A particle in a hexomino

A · · ·
B C D E
F · · ·

A to F are unit squares. Bound the lowest eigenvalue λ of the continuum −∇² in the lettered region, with ψ = 0 on its walls. Which shared edges matter most to the lower bound?

Bounds are rounded outwards (lower ones down, upper ones up). Gaps, losses and percentages come from the printed bounds.

Enlarging the region lowers λ, so the enclosing 4×3 box gives λ ≥ π²(1/16 + 1/9) ≥ 1.713. Rounding it into a disc of the same area 6 also lowers it (Faber–Krahn), so λ ≥ 2.4048²π/6 ≥ 3.028. Along a wall-to-wall chord of length ℓ, the kinetic energy is at least π²/ℓ² per unit probability. Summed over the axis-parallel chords through a point, 1/ℓ² is 1/16 + 1/9 = 25/144 in B; 1/16 + 1 = 17/16 in C, D and E; 1/9 + 1 = 10/9 in A and F. So λ ≥ 25π²/144 ≥ 1.713.

The inscribed 4×1 rectangle BCDE gives λ ≤ 17π²/16 ≤ 10.49. A better trial state mixes the normalized ground states of two rectangles, each extended by zero: u₁ on BCDE (4×1, level 10.49) and u₂ on ABF (1×3, level 10.97). Where they overlap, (∫uᵢuⱼ, ∫∇uᵢ·∇uⱼ) is (0.171, 0.295) for u₁u₂. These are rounded to the safe side, and ψ = 5u₁ + 4u₂ has ∫ψ² ≥ 47.84 and ∫|∇ψ|² ≤ 449.57, so λ ≤ 9.398.

Hersch's method gives each shared edge its own number p, and adds p∫ψ² over that edge to the energy on one side and −p∫ψ² on the other, which changes nothing in total. Each square then separates into intervals with these Robin coefficients at their ends (∞ at walls), and λ is at least the lowest square's level. The table gives each interval's two coefficients and its ground state, with rounded constants and coordinates measured within the square, and adds up the exact levels, each rounded down.

square | x ends: ground state | y ends: ground state | level ≥
A | (∞, ∞): sin(πx) | (−1.7, ∞): sinh(1.55(1−y)) | 9.86 − 2.42 = 7.44
B | (∞, 1.5): sin(2.17x) | (1.7, 1.7): cos(1.62y − 0.81) | 4.72 + 2.62 = 7.34
C | (−1.5, 1.5): exp(−1.5x) | (∞, ∞): sin(πy) | −2.25 + 9.86 = 7.61
D | (−1.5, 1.7): sinh(1.49(1−x) + 1.4) | (∞, ∞): sin(πy) | −2.23 + 9.86 = 7.63
E | (−1.7, ∞): sinh(1.55(1−x)) | (∞, ∞): sin(πy) | −2.42 + 9.86 = 7.44
F | (∞, ∞): sin(πx) | (∞, −1.7): sinh(1.55y) | 9.86 − 2.42 = 7.44

Hence λ ≥ 7.34, set by B. Subdividing tightens this. Each row below uses the optimal p on its grid for the lower bound, and Rayleigh–Ritz with piecewise biquadratic functions for the upper one. Graded parts grow as 1:3:5:… from both ends.

parts per side | numbers p | functions | lower | upper | gap/upper | time
1 | 5 | 11 | 7.42 | 8.31 | 11% | 6 ms
2 equal | 34 | 69 | 7.53 | 8.18 | 7.9% | 8 ms
4 equal | 164 | 329 | 7.77 | 8.10 | 4.1% | 20 ms
8 equal | 712 | 1425 | 7.92 | 8.08 | 2.0% | 60 ms
8 graded | 712 | 1425 | 7.994 | 8.061 | 0.83% | 60 ms
16 graded | 2960 | 5921 | 8.038 | 8.058 | 0.25% | 0.3 s

The certificate's 7.34 closes 86% of the gap between Faber–Krahn's 3.028 and the upper bound 8.058.

The undivided squares give 7.427 with optimal p. Here one edge at a time is held at p = 0, a plain Neumann cut, and the others are re-optimized.

edge | size of its best p | λ ≥ | loss
B–C | 1.56 | 5.575 | 1.852
A–B or B–F | 1.71 | 6.289 | 1.138
C–D | 1.57 | 7.342 | 0.085
D–E | 1.71 | 7.423 | 0.004